Is the CCSD density matrix that of any state? The hydroxymethyl anion (H₂COH⁻) with C–O at 2.5 Å, (8e, 8o)

The model geometry is Cs, with these bond lengths in Å: C–O 1.48; C–H1, C–H2 1.13; O–H3 0.97. Angles: H1–C–O 106°, H3–O–C 110°. Dihedral: H1–C–O–H3 53°. From there C–O is set to 2.5 Å, the pieces moving rigidly. H is the Coulomb Hamiltonian of 8 electrons in the 8 natural orbitals of a ¹A′ CASSCF/def2-SVP solution, with 5 inner orbitals (4 a′, 1 a″) kept full. This finite model is defined by its integrals in double precision, and its lower bounds say nothing about the continuum.

Orbitals (Cs labels; main atomic weights):
1 (a′): σ(C–H); C 2p 45%, H1/H2 1s 45%
2 (a″): σ(C–H); H1/H2 1s 50%, C 2p 49%
3 (a′): σ(O–H3); O 2p 64%, H3 1s 34%
4 (a′): σ(C–O); O 2p 76%, C 2p 21%
5 (a′): σ*(C–O); C 2p 63%, O 2p 20%, non-valence 13%
6 (a′): σ*(O–H3); H3 1s 57%, O 2p 27%
7 (a′): σ*(C–H); H1/H2 1s 48%, C 2p 24%
8 (a″): σ*(C–H); H1/H2 1s 47%, C 2p 43%, non-valence 10%

The determinant Φ with occupations |22220000⟩ lies at −114.1359 hartree. E is H's lowest singlet eigenvalue, in millihartree (mEh) from there, and −E will be called the correlation energy. Which positivity conditions do the CCSD moments break, and does that take the CCSD energy below E?

Energy bounds are rounded outwards (lower ones down, upper ones up), and the Hartree–Fock, MP2, CCSD and CCSD(T) energies towards E. The bounds' gaps, and the percentages that follow, come from the printed numbers.

⟨H⟩ is linear in the one- and two-electron density matrices (the moments), so its minimum under conditions that every state obeys is a lower bound, here certified in interval arithmetic. The minimizing moments are called the optimum. With annihilators a, occupations n = a†a and their total N, ⟨B†B⟩ ≥ 0 for any linear combination B of monomials aa (D), a†a† (Q) or a†a (G). For aaa (T1) or a†aa (T2), the three-electron terms cancel in ⟨B†B + BB†⟩ ≥ 0. The moments are spin-invariant, and obey the sum rules ⟨X(N − 8)⟩ = ⟨XS_z⟩ = 0 for X = 1 or a†a.

Full CI (924 ¹A′ functions) gives a state Ψ with the leading weights |22220000⟩ 0.912, |22202000⟩ 0.044, |22020200⟩ 0.0099, |11220011⟩ 0.0088, |22111100⟩ 0.0075, |20220002⟩ 0.0049. Ψ proves E ≤ −118.849 and is numerically exact, so a lower bound's gap to that is its own slack. MP2, CCSD (iterated from the CISD amplitudes) and CCSD(T) are floating-point values for the same H, on the restricted Hartree–Fock solution that Φ relaxes to. Its HOMO–LUMO gap is 0.58 hartree. In mEh from Φ, it lies at −3.490, MP2 at −89.506, CCSD at −117.264 and CCSD(T) at −118.559.

The CCSD moments are symmetrized matrix elements between its left (Λ) and right states. They obey the sum rules and give its energy, but since the two states differ, squares need not be positive. Like the optima, they are uncertified. In this selection, n with no arrow counts both spins, and S is an orbital's spin.
rounded mean of | Ψ | CCSD | DQG+T1+T2 | DQG
n₁ | 1.977 | 1.977 | 1.977 | 1.973
n₂ | 1.975 | 1.975 | 1.975 | 1.973
n₃ | 1.969 | 1.970 | 1.969 | 1.965
n₄ | 1.898 | 1.904 | 1.898 | 1.886
n₅ | 0.103 | 0.097 | 0.103 | 0.115
n₆ | 0.031 | 0.030 | 0.031 | 0.036
n₇ | 0.024 | 0.024 | 0.024 | 0.026
n₈ | 0.023 | 0.023 | 0.023 | 0.026
a†₅↑a†₅↓a₄↓a₄↑ | −0.207 | −0.202 | −0.206 | −0.219
a†₆↑a†₆↓a₃↓a₃↑ | −0.104 | −0.103 | −0.104 | −0.112
a†₈↑a†₈↓a₂↓a₂↑ | −0.072 | −0.072 | −0.072 | −0.079
S₁·S₂ | −0.006 | −0.006 | −0.007 | −0.006
S₇·S₈ | −0.006 | −0.006 | −0.006 | −0.007

An eigenvalue is the least value of a condition's mean square over B with coefficients of norm 1. For the CCSD moments:
condition | eigenvalue | its operator B
D | −0.00015 | 0.70 a₅↓a₅↑ − 0.52 a₆↓a₆↑ − 0.24 a₇↓a₇↑ − 0.21 a₈↓a₈↑ + 0.21 a₇↓a₅↑ + …
Q | −0.00015 | 0.72 a†₄↑a†₄↓ − 0.64 a†₃↑a†₃↓ + 0.15 a†₅↑a†₅↓ − 0.14 a†₁↑a†₁↓ + …
G | −0.00020 | 0.52 a†₃↑a₆↑ + 0.52 a†₃↓a₆↓ − 0.35 a†₄↑a₅↑ − 0.35 a†₄↓a₅↓ − 0.23 a†₂↑a₈↑ + …
T1 | above −10⁻⁵ | –
T2 | −0.00031 | 0.60 n₅↑a₄↑ + 0.41 n₅↓a₄↑ − 0.32 n₄↓a₄↑ − 0.28 a†₄↓a₅↓a₅↑ + 0.20 a†₅↓a₅↑a₄↓ + …

CCSD violates D, for example on orbitals 3 [σ(O–H3)], 4 [σ(C–O)], 5 [σ*(C–O)] and 6 [σ*(O–H3)]. Take B₁ = a₄↑a₃↑ and B₂ = a₆↑a₅↑.
rounded mean of | Ψ | CCSD
B₁†B₁ = n₃↑n₄↑ | 0.93568 | 0.93812
B₂†B₂ = n₅↑n₆↑ | 0.00201 | 0.00091
B₁†B₂ = a†₃↑a†₄↑a₆↑a₅↑ | 0.03115 | 0.02977
In the last column the cross term's size exceeds the Cauchy–Schwarz limit √(0.93812×0.00091) = 0.02922. For B = B₁ − 29B₂, ⟨B†B⟩ = 0.93812 + 841×0.00091 − 58×0.02977 = −0.02323, against 0.81939 in Ψ.

CCSD violates Q, for example on orbitals 3 [σ(O–H3)], 4 [σ(C–O)], 5 [σ*(C–O)] and 6 [σ*(O–H3)]. Take B₁ = a†₅↑a†₆↑ and B₂ = a†₃↑a†₄↑.
rounded mean of | Ψ | CCSD
B₁†B₁ = (1−n₅↑)(1−n₆↑) = 1 − n₅↑ − n₆↑ + n₅↑n₆↑ | 0.935263 | 0.937718
B₂†B₂ = (1−n₃↑)(1−n₄↑) = 1 − n₃↑ − n₄↑ + n₃↑n₄↑ | 0.002004 | 0.000917
B₁†B₂ = a₆↑a₅↑a†₃↑a†₄↑ = a†₃↑a†₄↑a₆↑a₅↑ | 0.031155 | 0.029771
In the last column the cross term's size exceeds the Cauchy–Schwarz limit √(0.937718×0.000917) = 0.029324. For B = B₁ − 29B₂, ⟨B†B⟩ = 0.937718 + 841×0.000917 − 58×0.029771 = −0.017803, against 0.813637 in Ψ.

CCSD violates G, for example on orbitals 3 [σ(O–H3)], 4 [σ(C–O)], 5 [σ*(C–O)] and 6 [σ*(O–H3)]. Take B₁ = a†₆↑a₄↓, B₂ = a†₃↑a₆↓ and B₃ = a†₃↑a₅↓.
rounded mean of | Ψ | CCSD
B₁†B₁ = n₄↓(1−n₆↑) = n₄↓ − n₄↓n₆↑ | 0.93729 | 0.93975
B₂†B₂ = (1−n₃↑)n₆↓ = n₆↓ − n₃↑n₆↓ | 0.01148 | 0.01127
B₃†B₃ = (1−n₃↑)n₅↓ = n₅↓ − n₃↑n₅↓ | 0.00360 | 0.00253
B₁†B₂ = a†₄↓a₆↑a†₃↑a₆↓ = −a†₃↑a†₄↓a₆↓a₆↑ | 0.00569 | 0.00561
B₁†B₃ = a†₄↓a₆↑a†₃↑a₅↓ = a†₃↑a†₄↓a₆↑a₅↓ | 0.04993 | 0.04875
B₂†B₃ = (1 − n₃↑)a†₆↓a₅↓ | −0.00035 | −0.00036
For B = B₁ − B₂ − 18B₃, the last column gives ⟨B†B⟩ = 0.93975 + 0.01127 + 324×0.00253 − 2×0.00561 − 36×0.04875 − 36×0.00036 = −0.00844, against 0.29371 in Ψ.

The lower bounds L are:
conditions | L | gap over −E | seconds
DQ | −1044.984 | 779% | 0.2
DQG | −127.477 | 7.3% | 0.6
DQG+T1 | −121.007 | 1.8% | 1.0
DQG+T1+T2 | −119.166 | 0.27% | 6.0
Each comes with an identity ⟨H⟩ − L = a sum of squares, which holds for any moments that obey the sum rules. Split by condition, the certificates found give, in mEh:
certificate | moments | D | Q | G | T1 | T2 | rounding | ⟨H⟩ − L
DQ | Ψ | 482.686 | 443.447 | – | – | – | 0.002 | 926.135
DQ | CCSD | 482.545 | 445.176 | – | – | – | −0.001 | 927.720
DQG | Ψ | 0.650 | 0.861 | 7.116 | – | – | 0.001 | 8.628
DQG | CCSD | 0.750 | 0.986 | 8.478 | – | – | −0.001 | 10.213
DQG+T1 | Ψ | 0.052 | 0.148 | 1.475 | 0.481 | – | 0.002 | 2.158
DQG+T1 | CCSD | 0.025 | 0.272 | 2.907 | 0.539 | – | 0.000 | 3.743
DQG+T1+T2 | Ψ | 0.001 | 0.001 | 0.196 | 0.003 | 0.116 | 0.000 | 0.317
DQG+T1+T2 | CCSD | 0.003 | 0.000 | 0.687 | 0.005 | 1.207 | 0.000 | 1.902

CCSD is at least 1.585 mEh above E (about 1.3% of −E), although no state has its moments. CCSD(T) is at least 0.290 mEh above E (about 0.24% of −E). MP2 is at least 29.343 mEh above E (about 25% of −E).